Is there a complete gap above band 1 of a square lattice with plane group p4?

An atom in the infinite continuum has H = −∇² + V with

V = −1.5 (cos x + cos y) − 3 cos x cos y − 1.5 [cos(2x + y) + cos(x − 2y)] − 0.6 [cos(2x − y) + cos(x + 2y)].

Lengths are in units of a/2π and energies of (2πħ/a)²/2m, for a square of side a. Reciprocal vectors G = (h, j) have integer entries, and |G|² = h² + j². Bound Δ = min E₂(k) − max E₁(k), over the whole Brillouin zone of the primitive cell.

Bounds are rounded outwards (lower ones down, upper ones up), and squared distances are rounded up. Percentages and bounds on Δ come from the printed numbers, unless marked “before rounding” or “by slope”.

Term by term, V ≥ v = −(1.5×2 + 3×1 + 1.5×2 + 0.6×2) = −10.2. Treated as separate oscillators (uncertified), the wells give Δ ≈ 5.5.

well at (in units of π) | per primitive cell | V | curvatures κ | quanta √(2κ) | lowest level
(0, 0) | 1 | −10.2 | 15.0, 15.0 | 5.48, 5.48 | −4.7
(0.79, 0.47) | 4 | −1.4 | 3.96, 7.78 | 2.81, 3.94 | 2.0

Symmetry and time reversal leave 1/4 of the zone, a triangle with corners Γ = (0, 0), M = (1/2, 1/2) and M′ = (1/2, −1/2), where |k|² ≤ 1/2. Plane waves up to a cutoff give upper bounds. On the rest H(k) ≥ d(G) = (|G| − |k|max)² − 10.2. If every d exceeds −0.9, subtracting Σ V|G⟩⟨G|V/(d + 0.9) over them (Schur) gives a lower matrix, whose levels below −0.9 are lower bounds at every k. Where a coarse search puts the edges, the two matrices give:

G² up to | waves | least d | E₁ at M | E₂ at X = (1/2, 0)
2 | 9 | (√4 − 0.707)² − 10.2 ≈ −8.5 | ≤ −3.08, no lower bound | ≤ 0.73, no lower bound
5 | 21 | (√8 − 0.707)² − 10.2 ≈ −5.7 | ≤ −4.59, no lower bound | ≤ −0.16, no lower bound
13 | 45 | (√16 − 0.707)² − 10.2 ≈ 0.6 | [−6.00, −5.18] | [−2.10, −0.90]
29 | 97 | (√32 − 0.707)² − 10.2 ≈ 14.3 | [−5.2665, −5.2641] | [−1.0454, −1.0408]
53 | 177 | (√58 − 0.707)² − 10.2 ≈ 37.5 | [−5.26539, −5.26538] | [−1.04353, −1.04351]

With 177 waves, the symmetry points and corners show that Δ ≤ −1.04 + 5.27 = 4.23:

k | levels for V = 0 | E₁ | E₂
Γ | 0, 1 (×4) | [−5.27, −5.26] | [−1.04, −1.03]
X = (1/2, 0) | 1/4 (×2) | [−5.27, −5.26] | [−1.05, −1.04]
M | 1/2 (×4) | [−5.27, −5.26] | [−1.05, −1.04]

In between, use that H(k) − |k|² is affine in k. Cut the domain into six cells and freeze the lowest state of each centre. Its energy is at least E₁ and convex in k, so the corners prove E₁ ≤ −5.19:

corners | top Ritz value there
Γ, (1/4, 1/4), (1/2, 0) | −5.19, −5.23, −5.19
Γ, (1/2, 0), (1/4, −1/4) | −5.19, −5.19, −5.23
(1/4, −1/4), (1/2, −1/4), M′ | −5.23, −5.25, −5.23
(1/4, −1/4), (1/2, 0), (1/2, −1/4) | −5.23, −5.23, −5.25
(1/4, 1/4), (1/2, 1/4), (1/2, 0) | −5.23, −5.25, −5.23
(1/4, 1/4), M, (1/2, 1/4) | −5.23, −5.23, −5.25

For E₂, cut the domain afresh, and in each cell add to the lower matrix a large multiple of the projector on the centre's lowest state. That has rank one, so the least eigenvalue μ is still at most E₂. For any point c, μ − |k − c|² is concave in k, so its least value at the corners bounds the whole cell. With rounded entries this gives E₂ ≥ −1.18:

corners | μ there | c | squared distance to c | least difference
Γ, (1/4, 0), (1/4, −1/4) | −1.07, −1.06, −1.08 | (0.14, −0.14) | 0.04, 0.04, 0.03 | −1.11
Γ, (1/4, 1/4), (1/4, 0) | −1.07, −1.08, −1.06 | (0.14, 0.14) | 0.04, 0.03, 0.04 | −1.11
(1/4, −1/4), (1/2, 0), M′ | −1.07, −1.11, −1.11 | (0.5, −0.25) | 0.07, 0.07, 0.07 | −1.18
(1/4, 0), (1/4, 1/4), (1/2, 0) | −1.06, −1.08, −1.08 | (0.38, 0.12) | 0.04, 0.04, 0.03 | −1.12
(1/4, 0), (1/2, 0), (1/4, −1/4) | −1.06, −1.08, −1.08 | (0.38, −0.12) | 0.04, 0.03, 0.04 | −1.12
(1/4, 1/4), M, (1/2, 0) | −1.07, −1.11, −1.11 | (0.5, 0.25) | 0.07, 0.07, 0.07 | −1.18

Conversely, E₁ ≥ −5.26539 at M and E₂ ≤ −1.04351 at X = (1/2, 0), so Δ ≤ 4.22188. The slack is the distance to that, as a share of its size. Now bisect the worst cell repeatedly, each half keeping its parent's bound if that is better. Here the corner values and distances aren't rounded. For comparison, the last column uses only that √(E + 10.2) has slope at most 1 in k, with at least as many cells.

cells | max E₁ ≤ | min E₂ ≥ | Δ ≥ | slack | time | Δ ≥, by slope
1 + 1 | −4.98 | −1.55 | 3.43 | 19% | 22 ms | −1.31
6 + 6 | −5.19 | −1.17 | 4.02 | 4.8% | 0.2 s | 1.46
24 + 24 | −5.248 | −1.070 | 4.178 | 1.0% | 0.7 s | 2.84
100 + 100 | −5.2610 | −1.0470 | 4.2140 | 0.19% | 3.0 s | 3.53
400 + 400 | −5.2643 | −1.0436 | 4.2207 | 0.028% | 13 s | 3.87
1600 + 400 | −5.26514 | −1.04359 | 4.22155 | 0.0078% | 23 s | 4.05

So 4.22155 ≤ Δ ≤ 4.22188, and the gap is complete. Before rounding, the cutoff's uncertainty in the two levels behind the upper bound makes up 4.0% of this interval. Discarding the cells whose bounds rule them out puts the minimum within 0.26 of X = (1/2, 0), up to symmetry. The oscillator estimate is about 1.3 times the gap.

The same proof at other depths gives:

V scaled by | max E₁ | min E₂ | Δ
0.25 | [−0.40, −0.38] | [0.38, 0.39] | [0.76, 0.79]
0.5 | [−1.80, −1.77] | [0.36, 0.37] | [2.13, 2.17]
0.75 | [−3.46, −3.44] | [−0.11, −0.09] | [3.33, 3.37]
1 | [−5.26539, −5.26514] | [−1.04359, −1.04351] | [4.22155, 4.22188]